Moment hierarchy for the mixed-field Ising antiferromagnet on the J₁–J₂–J₃ honeycomb lattice, J = (1, 1, 0.8), g = 10, h = 4

Spins 1/2 with Pauli matrices X, Y, Z sit on the infinite J₁–J₂–J₃ honeycomb lattice. Its 2D cell has two sites (A1, A2), and A2(−1,0) is A2 shifted by (−1,0) cells. Each cell's twelve bonds form three symmetry classes:
class 1, J₁ = 1: A1–A2, A1–A2(−1,0), A1–A2(0,−1) (first neighbours, making a connected net)
class 2, J₂ = 1: A1–A1(1,0), A1–A1(0,1), A1–A1(1,−1), A2–A2(1,0), A2–A2(0,1), A2–A2(1,−1) (second neighbours, making separate nets)
class 3, J₃ = 0.8: A1–A2(1,−1), A1–A2(−1,1), A1–A2(−1,−1) (third neighbours, making separate nets)
H = Σ J ZᵢZⱼ − h Σ Xᵢ − g Σ Zᵢ counts each bond once, with g = 10 and h = 4. Bound the ground-state energy per site, e.

Bounds and proved ranges are rounded outwards (lower ends down, upper ends up). Gaps and percentages come from the printed numbers.

Let z₁, z₂, z₃ be the means of ⟨ZZ⟩ over each class, x that of ⟨X⟩ over the sites and m that of ⟨Z⟩ over the sites. Then e = 1.5 z₁ + 3z₂ + 1.2 z₃ − 4x − 10m. Squares give a first bound. Products are symmetrized, so that anticommuting strings cancel, and a string outside H is bounded by ±1.
Call A1 site 0 and A2, A2(−1,0), A2(0,−1), A1(1,0), A1(−1,0), A1(0,1), A1(0,−1), A1(1,−1), A1(−1,1), A2(1,−1), A2(−1,1), A2(−1,−1) sites 1 to 12, with T₁ = Z₀Z₁+Z₀Z₂+Z₀Z₃, T₂ = Z₀Z₄+Z₀Z₅+Z₀Z₆+Z₀Z₇+Z₀Z₈+Z₀Z₉, T₃ = Z₀Z₁₀+Z₀Z₁₁+Z₀Z₁₂, T₄ = X₀ and T₅ = Z₀. For V = −1.03 − 0.07 T₁ − 0.08 T₂ − 0.06 T₃ + 0.74 T₄ + T₅,
  0 ≤ V² = 1.0609 + 0.1442 T₁ + 0.1648 T₂ + 0.1236 T₃ − 1.5244 T₄ − 2.06 T₅ + 0.0049 T₁² + 0.0112 T₁T₂ + 0.0084 T₁T₃ − 0.1036 T₁T₄ − 0.14 T₁T₅ + 0.0064 T₂² + 0.0096 T₂T₃ − 0.1184 T₂T₄ − 0.16 T₂T₅ + 0.0036 T₃² − 0.0888 T₃T₄ − 0.12 T₃T₅ + 0.5476 T₄² + 1.48 T₄T₅ + T₅².
On average T₁ = 3z₁, T₂ = 6z₂, T₃ = 3z₃, T₄ = x, T₅ = m, T₁² = 3 + 6z₂, T₁T₂ ≤ 6 + 6z₁ + 6z₃, T₁T₃ ≤ 3 + 6z₂, T₁T₄ = 0, T₁T₅ = 3m, T₂² ≤ 24 + 12z₂, T₂T₃ ≤ 12 + 6z₁, T₂T₄ = 0, T₂T₅ = 6m, T₃² ≤ 9, T₃T₄ = 0, T₃T₅ = 3m, T₄² = 1, T₄T₅ = 0 and T₅² = 1, so 0.5574 z₁ + 1.1454 z₂ + 0.438 z₃ − 1.5244 x − 3.8 m ≥ −3.0168.
Multiplying by 2.624 gives e ≥ −7.91609 + R, with the remainder R = 0.03739 z₁ − 0.00553 z₂ + 0.05069 z₃ + 0.00003 x − 0.0288 m (rounded away from zero). Since z₁ ≥ −1, z₂ ≤ 1, z₃ ≥ −1, x ≥ −1 and m ≤ 1, R ≥ −0.12244. So e ≥ −8.0386.

Any state bounds e from above. These repeat a unit along the given cell vectors, perhaps with commuting or disjoint gates on top, so that interval arithmetic can evaluate them on the infinite lattice.
optimized unit | repeated by | e ≤
two unentangled spins | (1,0) (0,1) | −7.1486
two spins with 12 commuting gates exp(−iθSᶻSᶻ), one a bond, in local axes | (1,0) (0,1) | −7.2261
one 16-site cluster | (3,−2) (1,2) | −7.2024
one 16-site cluster joined by four 4-site gates | (2,−2) (1,3) | −7.2179

The matrix ⟨P†Q⟩ over any list of operators is positive semidefinite in every state. A ground state averaged over symmetries keeps its energy, so entries can be equated under translations and 12 point operations, and many vanish or coincide by spin symmetries and time reversal. Optimizing over the remaining entries, or moments, is a semidefinite program, whose dual certificate is verified in interval arithmetic. The list is centred on A1, with 1 included, and reach is the sum of an operator's sites' distances from the centre, in bonds. For example, with A1, A2, A1(1,0), A2(1,−1) as sites 0 to 3, the matrix's real part includes
P \ Q | Z₀ | Z₁ | Z₂ | Z₃ | iY₀
Z₀ | 1 | z₁ | z₂ | z₃ | x
Z₁ | z₁ | 1 | z₁ | z₂ | 0
Z₂ | z₂ | z₁ | 1 | z₁ | 0
Z₃ | z₃ | z₂ | z₁ | 1 | 0
iY₀ | x | 0 | 0 | 0 | 1

rung | operators added (how many) | moments | e ≥ | relative gap to −7.2261 | uncertified z₁, z₂, z₃, x, m | seconds
1 | X, Y, Z to reach 1 (39); H's own bond strings to reach 1 (12) | 61 | −7.2516 | 0.35% | 0.32, 0.30, 0.30, 0.79, 0.58 | <0.1
2 | X, Y, Z to reach 2 (111); H's own bond strings to reach 2 (45) | 253 | −7.2409 | 0.20% | 0.32, 0.31, 0.32, 0.79, 0.59 | 0.4
3 | other Pauli strings on bonds to reach 1 (96) | 873 | −7.2352 | 0.13% | 0.32, 0.31, 0.32, 0.79, 0.59 | 1
4 | X, Y, Z to reach 4 (363) | 2405 | −7.2344 | 0.11% | 0.32, 0.32, 0.32, 0.79, 0.59 | 16

Starting from rung 3's −7.2352, each group of operators is either dropped or extended by one shell, and the extensions' gains were used to choose rung 4:
operators | e ≥ if dropped | next reach (how many) | moments | e ≥ if extended
X, Y, Z | −7.2513 | 3 (219) | 1542 | −7.2346
H's own bond strings | −7.2354 | 3 (111) | 1395 | −7.2351
other Pauli strings on bonds | −7.2409 | not run | – | –
Dropping X, Y, Z costs most, 0.0161 or 177% of that rung's gap. Of the extensions that were run, that of X, Y, Z gains most, 0.0006 or 6.6% of that rung's gap.

Rung 4 raises the −8.0386 worked out above to −7.2344, with a separate certificate that isn't printed. So −7.2344 ≤ e ≤ −7.2261, which is 0.0775 to 0.0858 below the unentangled state's −7.1486. Diagonalizing 16 sites with periods (3,−2) (1,2) gives an uncertified −7.2264. Minimizing and maximizing a mean under rung 3 and e ≤ −7.2261 bounds it too.
symmetry-averaged mean | rung 4, uncertified | best trial state | proved range
z₁ | 0.323 | 0.329 | 0.279 to 0.367
z₂ | 0.315 | 0.324 | 0.271 to 0.358
z₃ | 0.321 | 0.329 | not run
x | 0.790 | 0.793 | not run
m | 0.589 | 0.591 | 0.557 to 0.620
ZZ on A1–A2(1,0) (2 steps) | 0.355 | not run | 0.316 to 0.396
ZZ on A1–A1(1,1) (2 steps) | 0.354 | not run | 0.313 to 0.397
ZZ on A1–A2(1,1) (3 steps) | 0.344 | not run | 0.275 to 0.402
ZZ on A1–A2(2,0) (3 steps) | 0.345 | not run | not run
ZZ on A1–A2(2,1) (4 steps) | 0.348 | not run | not run

At other values of g, rung 3 and a state with commuting gates, its repeating unit and angles chosen afresh for each row, give these bounds, beside some of the rung's uncertified means:
g | e ≥ | e ≤ | relative gap | m | ZZ on A1–A2(1,0)
4 | −4.7212 | −4.6969 | 0.52% | 0.24 | 0.09
6 | −5.3263 | −5.3059 | 0.38% | 0.36 | 0.15
8 | −6.1671 | −6.1522 | 0.24% | 0.48 | 0.24
12 | −8.5155 | −8.5109 | 0.054% | 0.69 | 0.48
14 | −9.9827 | −9.9810 | 0.017% | 0.77 | 0.60
18 | −13.3350 | −13.3347 | 0.0022% | 0.89 | 0.79